Effective mass along ∇x from the ground state's density, in a hexagonal lattice with plane group p31m

In the infinite continuum, H = −∇² + (∇²√ρ)/√ρ has ground state √ρ, where

ρ = 1 − 0.2 C₁ + 0.15 C₂
C₁ = cos(2x − y) + cos(x − 2y) + cos(x + y)
C₂ = sin(3x − 2y) + sin(3x − y) − sin(2x − 3y) − sin(2x + y) − sin(x − 3y) − sin(x + 2y)

The coordinates are the phases of the reciprocal basis vectors, in which ∇² = ∂x² + ∂x∂y + ∂y². For small k along ∇x the lowest band is φ|k|². Bound φ = m/m*, which is also a mean-field condensate's superfluid fraction at this density.

Bounds are rounded outwards (lower ones down, upper ones up). Percentages come from the printed numbers.

For periodic u, the state √ρ exp(iκ(x + u)) has energy κ²J, where J = ⟨ρ|∇(x + u)|²⟩ is a mean over the cell. The best u is exact to order κ², so φ = min J. Subdividing the cell proves 0.37 ≤ ρ ≤ 1.81, so φ ≥ 0.37. By Cauchy–Schwarz, any conserved current also gives a lower bound. A uniform one gives φ ≥ 1/⟨1/ρ⟩ ≥ 0.86. At fixed x, ρ averages to 1, so no u(x) improves on φ ≤ 1.

Any u has a residual r = ∇·ρ∇(x + u), and correcting it would lower J by exactly ⟨r (−∇·ρ∇)⁻¹ r⟩. Replacing ρ there by its extremes puts the minimum between J − R/0.37 and J − R/1.81, where R = ⟨r (−∇²)⁻¹ r⟩. These 32 waves are needed, with −∇²f = tf:

wave | t | mean square
f₁ = sin(2x − y) + sin(x + y) | 3 | 1
f₂ = cos(3x − y) − cos(2x + y) | 7 | 1
f₃ = cos(3x − 2y) − cos(x + 2y) | 7 | 1
f₄ = cos(2x − 3y) − cos(x − 3y) | 7 | 1
f₅ = sin x | 1 | 1/2
f₆ = cos y − cos(x − y) | 1 | 1
f₇ = sin y + sin(x − y) | 1 | 1
f₈ = cos 2y − cos(2x − 2y) | 4 | 1
f₉ = sin(3x − y) + sin(2x + y) | 7 | 1
f₁₀ = sin(3x − 2y) + sin(x + 2y) | 7 | 1
f₁₁ = sin(2x − 3y) − sin(x − 3y) | 7 | 1
f₁₂ = sin 3x | 9 | 1/2
f₁₃ = sin 3y + sin(3x − 3y) | 9 | 1
f₁₄ = sin(4x − 2y) + sin(2x + 2y) | 12 | 1
f₁₅ = cos(4x − y) − cos(3x + y) | 13 | 1
f₁₆ = cos(4x − 3y) − cos(x + 3y) | 13 | 1
f₁₇ = cos(3x − 4y) − cos(x − 4y) | 13 | 1
f₁₈ = sin 4x | 16 | 1/2
f₁₉ = cos 4y − cos(4x − 4y) | 16 | 1
f₂₀ = sin 4y + sin(4x − 4y) | 16 | 1
f₂₁ = cos(5x − 2y) − cos(3x + 2y) | 19 | 1
f₂₂ = cos(5x − 3y) − cos(2x + 3y) | 19 | 1
f₂₃ = cos(3x − 5y) − cos(2x − 5y) | 19 | 1
f₂₄ = sin(5x − y) + sin(4x + y) | 21 | 1
f₂₅ = sin(5x − 4y) + sin(x + 4y) | 21 | 1
f₂₆ = sin(4x − 5y) − sin(x − 5y) | 21 | 1
f₂₇ = sin 5x | 25 | 1/2
f₂₈ = sin 5y + sin(5x − 5y) | 25 | 1
f₂₉ = sin(6x − 3y) + sin(3x + 3y) | 27 | 1
f₃₀ = sin(6x − 2y) + sin(4x + 2y) | 28 | 1
f₃₁ = sin(6x − 4y) + sin(2x + 4y) | 28 | 1
f₃₂ = sin(4x − 6y) − sin(2x − 6y) | 28 | 1

∇x·∇C₁ = −1.5 f₁ and ∇x·∇C₂ = 2.5 f₂ + 2 f₃ − 0.5 f₄. So u = 0 has r = 0.3 f₁ + 0.375 f₂ + 0.3 f₃ − 0.075 f₄ and R = 0.3²×1/3 + 0.375²×1/7 + 0.3²×1/7 + 0.075²×1/7 ≈ 0.06375, giving 0.827 ≤ φ ≤ 0.965, which gains nothing from below. Next vary u in f₁, f₂, f₃ and f₄.

−∇·(C₁∇f₁) = (3/4) f₁ + (9/2) f₁₂ + (9/4) f₁₃ + 3 f₁₄
−∇·(C₂∇f₁) = (3/4) f₃ + (3/4) f₄ + (3/4) f₆ − (9/4) f₁₅ + (9/4) f₁₇ − 3 f₁₉ − (15/4) f₂₁ − (15/4) f₂₂
−∇·(C₁∇f₂) = −(11/4) f₂ − 2 f₈ + (17/4) f₁₆ + (23/4) f₂₁
−∇·(C₂∇f₂) = −(1/4) f₇ + (7/4) f₁₀ + (7/4) f₁₁ + 3 f₁₄ − 4 f₂₀ − (21/4) f₂₄ − (21/4) f₂₅ − (25/2) f₂₇ + (27/4) f₂₉ + 7 f₃₀
−∇·(C₁∇f₃) = (11/4) f₄ − (5/4) f₆ + (17/4) f₁₅ − 5 f₁₉ + (23/4) f₂₂
−∇·(C₂∇f₃) = (3/4) f₁ + (1/4) f₇ + (7/4) f₉ − (7/4) f₁₁ − 8 f₁₈ − (21/4) f₂₄ − (21/4) f₂₆ − (25/4) f₂₈ + (27/4) f₂₉ + 7 f₃₁
−∇·(C₁∇f₄) = (11/4) f₃ − (5/4) f₆ + 2 f₈ − (17/4) f₁₇ − 5 f₁₉ + (23/4) f₂₃
−∇·(C₂∇f₄) = (3/4) f₁ + (1/2) f₅ − (7/4) f₉ + (7/4) f₁₀ − 3 f₁₄ − 4 f₂₀ + (21/4) f₂₅ − (21/4) f₂₆ + (25/4) f₂₈ − 7 f₃₂

With coefficients c₁, c₂, c₃ and c₄, J = 1 − 0.6 c₁ − 0.75 c₂ − 0.6 c₃ + 0.15 c₄ + 2.85 c₁² + 0.225 c₁c₃ + 0.225 c₁c₄ + 7.55 c₂² + 7 c₃² − 1.1 c₃c₄ + 7 c₄². Near its minimum, u = 0.1 f₁ + 0.05 f₂ + 0.04 f₃ − 0.01 f₄ has J ≈ 0.93739 and
r = 0.011625 f₁ − 0.0025 f₂ + 0.00325 f₃ + 0.00575 f₄ + 0.00075 f₅ − 0.01875 f₆ + 0.000375 f₇ − 0.024 f₈ − 0.013125 f₉ − 0.0105 f₁₀ − 0.002625 f₁₁ + 0.09 f₁₂ + 0.045 f₁₃ + 0.033 f₁₄ + 0.06775 f₁₅ + 0.0425 f₁₆ − 0.02525 f₁₇ + 0.048 f₁₈ + 0.015 f₁₉ + 0.024 f₂₀ + 0.11375 f₂₁ + 0.10225 f₂₂ − 0.0115 f₂₃ + 0.070875 f₂₄ + 0.04725 f₂₅ + 0.023625 f₂₆ + 0.09375 f₂₇ + 0.046875 f₂₈ − 0.091125 f₂₉ − 0.0525 f₃₀ − 0.042 f₃₁ − 0.0105 f₃₂.
Then R ≈ 0.00437 (its largest parts being 16% from f₂₁, 13% from f₂₂ and 10% from f₁₂), so 0.9255 ≤ φ ≤ 0.9350. The best u has the symmetry of ∇x·∇ρ, and all such waves up to a cutoff give:

symmetrized waves in u | J ≤ | φ ≥ | φ ≤ | width/(1 − φ) | time
14 with t ≤ 7 | 0.9368 | 0.9257 | 0.9346 | 13% | 1 ms
34 with t ≤ 19 | 0.9338 | 0.9294 | 0.9329 | 5.1% | 1 ms
78 with t ≤ 43 | 0.93213 | 0.93182 | 0.93207 | 0.37% | 6 ms
175 with t ≤ 97 | 0.9320002 | 0.9319917 | 0.9319984 | 0.0099% | 7 ms
376 with t ≤ 211 | 0.93199646 | 0.93199638 | 0.93199645 | 0.00010% | 11 ms

So 1.07296546 ≤ m*/m ≤ 1.07296555. Second order in ρ − 1 gives 1 − 0.06375, which is provably too high, by about 6.3% of 1 − φ.

Changing the modulation gives:

ρ | second order | certified φ
1 − 0.1 C₁ + 0.075 C₂ | 0.9841 | [0.9839, 0.9840]
1 + 0.1 C₁ − 0.075 C₂ | 0.9841 | [0.9835, 0.9836]
1 + 0.15 C₂ | 0.9663 | [0.9644, 0.9645]
1 − 0.2 C₁ | 0.9700 | [0.9670, 0.9671]